A moment hierarchy for spins 5/2 on a 10-site fragment of the triangular lattice

All 10 sites have spin s = 5/2. H = Σ J Sᵢ·Sⱼ over 15 bonds:
J = 1 on 1–2, 1–4, 1–5, 2–5, 3–4, 3–7, 3–8, 4–5, 4–8, 6–7, 6–9, 6–10, 7–8, 7–10, 9–10
It has 6.0×10⁷ states and 16 site symmetries. Enclose its ground-state energy E₀.

Bounds are rounded outwards (lower ones down, upper ones up). Gaps and percentages come from the printed bounds.

Luttinger–Tisza. As a matrix, J + diag(μ) ⪰ 0 for μ = 1 on {1,3,5,6,8,10}, 2 on {2,9} and 4 on {4,7}. Then H + ½Σ μSᵢ² is a sum of squares, and E₀ ≥ −½Σ μ s(s+1) = −½(6×1×8.75 + 2×2×8.75 + 2×4×8.75) ≥ −78.750. With s² instead, unentangled states have ⟨H⟩ ≥ −56.250.

Or split H into solvable pieces and their symmetry images, and add up the minima. S(A) sums the spins on the sites A:
  0.5 S₄·S(1,3,5) ≥ −0.5×(5/2)×(15/2 + 1) = −10.625; likewise S₄·S(1,5,8), S₇·S(3,6,10) and S₇·S(6,8,10)
  0.5 S(1,2,5)² ≥ 0.5×(1/2)×(3/2) = 0.375; likewise S(6,9,10)²
  0.25 S(3,4,8)² ≥ 0.25×(1/2)×(3/2) = 0.1875; likewise S(3,7,8)²
Pairs in several pieces get their full J: 2×0.5 = 1 on 1–4, 3–4, 3–8 (and pairs equivalent by symmetry). Subtract the squares' s(s+1) terms, 4.5×8.75 = 39.375. So E₀ ≥ −4×10.625 + 2×0.375 + 2×0.1875 − 39.375 = −80.75. Luttinger–Tisza's optimum would make 0.5 S₄·S(1,3,5) ≈ −13.1, below its minimum.

From above, couple spins of sizes a and b to c (a ⊗ b → c), step by step. In a coupled state Sᵢ acts as gᵢS(A) (projection theorem), with g = 1 at first. Joining A to B adds the energy K times the product S(A)·S(B), where K = Σ J gᵢgⱼ over the bonds between them:
  Align S(1,5) to 5: g = 1/2, inner bonds 1×6.25 = 6.25.
  Align S(6,10) to 5: g = 1/2, inner bonds 1×6.25 = 6.25.
  Align S(7,9) to 5: g = 1/2.
  S(1,5) with S₂, 5 ⊗ 5/2 → 5/2: product (8.75 − 30 − 8.75)/2 = −15, K = 2×1×(1/2) = 1, energy −15; g scales by (30 − 15)/8.75 = 12/7 and −5/7.
  S₃ with S₈, 5/2 ⊗ 5/2 → 4: product (20 − 8.75 − 8.75)/2 = 1.25, K = 1, energy 1.25; g scales by 1/2 and 1/2.
  S(1,2,5) with S(3,8), 5/2 ⊗ 4 → 13/2: product (48.75 − 8.75 − 20)/2 = 10, K = 0, energy 0; g scales by (8.75 + 10)/48.75 = 5/13 and 8/13.
  S(1,2,3,5,8) with S₄, 13/2 ⊗ 5/2 → 4: product (20 − 48.75 − 8.75)/2 = −18.75, K = 2×1×(30/91) + 2×1×(4/13) = 116/91, energy −2175/91; g scales by (48.75 − 18.75)/20 = 3/2 and −1/2.
  S(1…5,8) with S(6,10), 4 ⊗ 5 → 9: product (90 − 20 − 30)/2 = 20, K = 0, energy 0; g scales by (20 + 20)/90 = 4/9 and 5/9.
  S(1…6,8,10) with S(7,9), 9 ⊗ 5 → 4: product (20 − 90 − 30)/2 = −50, K = 2×1×(8/39)×(1/2) + 4×1×(5/18)×(1/2) = 89/117, energy −4450/117.
So E₀ ≤ 2×6.25 − 15 + 1.25 − 2175/91 − 4450/117 < −63.185, with S = 4.

Matrix-product states of spin 4 keeping 10, 30, 100 and 106 multiplets (2 s) certify E₀ ≤ −64.668, −64.689, −64.926 and −64.926. From below, minimize ⟨H⟩ over moments that obey ⟨O†O⟩ ≥ 0 for O in a growing span of operators, and two commutator conditions that any ground state meets. Quadratics are Sᵢ·Sⱼ, Sᵢ×Sⱼ and the symmetric traceless tensors SᵢᵃSⱼᵇ (also with i = j). Gaps are relative to the best trial energy, −64.926:
  the identity and the 10 spins, which is Luttinger–Tisza with the best μ (14 moments, <0.1 s): E₀ ≥ −78.750, gap 21%
  + quadratics on the 15 bonds (96 moments, <0.1 s): E₀ ≥ −65.769, gap 1.3%
  + quadratics on 26 pairs within distance 2 (152 moments, <0.1 s): E₀ ≥ −65.399, gap 0.73%
  + quadratics on all 45 pairs (209 moments, 0.1 s): E₀ ≥ −65.338, gap 0.63%
  + ⟨[H, Sᵢ·Sⱼ×Sₖ]⟩ = 0 (209 moments, <0.1 s): E₀ ≥ −65.327, gap 0.62%
  + ⟨[O†, [H, O]]⟩ ≥ 0 (209 moments, 0.3 s): E₀ ≥ −65.306, gap 0.59%
  + Sᵢ(Sⱼ·Sₖ) and Sᵢ·Sⱼ×Sₖ on connected sites (567 moments, 0.5 s): E₀ ≥ −65.148, gap 0.34%
So −6.5148 ≤ E₀/10 ≤ −6.4926. Entanglement gains at least −56.25 + 64.926 = 8.676, and the enclosure's width, 0.222, is 2.6% of that.

The quadratics gain 13.412 in reaching −65.338. That bound falls to −66.765 (11% of the gain lost) without Sᵢ·Sⱼ, falls to −75.283 (74% of the gain lost) without Sᵢ×Sⱼ and falls to −65.344 (under 1% of the gain lost) without the tensors.

Uncertified mean ⟨Sᵢ·Sⱼ⟩ in the last relaxation (trial state in brackets), for 37 of the 45 pairs:
  distance 1: −6.95 (−7.40) on 4 pairs like 1–2, −6.33 (−6.84) on 4 pairs like 1–4, 4.44 (6.25) on 2 pairs like 1–5, −6.06 (−5.44) on 4 pairs like 3–4, 3.35 (1.25) on 3–8
  distance 2: 4.80 (4.64) on 8 pairs like 1–3, 6.01 (6.03) on 2 pairs like 2–4
  distance 3: −4.89 (−5.20) on 4 pairs like 1–7
  distance 4: 4.37 (5.03) on 4 pairs like 1–6
  distance 5: −4.51 (−4.80) on 4 pairs like 1–9
The pieces' gap of 24% arises as the trial state's unrounded correlations give 0.5 S₄·S(1,3,5) ≈ −9.6 against −10.625, 0.5 S(1,2,5)² ≈ 4.6 against 0.375 and 0.25 S(3,4,8)² ≈ 1.8 against 0.1875.

With ⟨H⟩ at most the trial energy, quadratics and commutators certify that in any ground state ⟨Sᵢ·Sⱼ⟩, averaged over the 2 pairs like 1–5, is in [1.45, 6.25], out of [−8.75, 6.25]. Likewise 7.3 ≤ S(S+1) ≤ 30, so the total spin is between 3 and 5.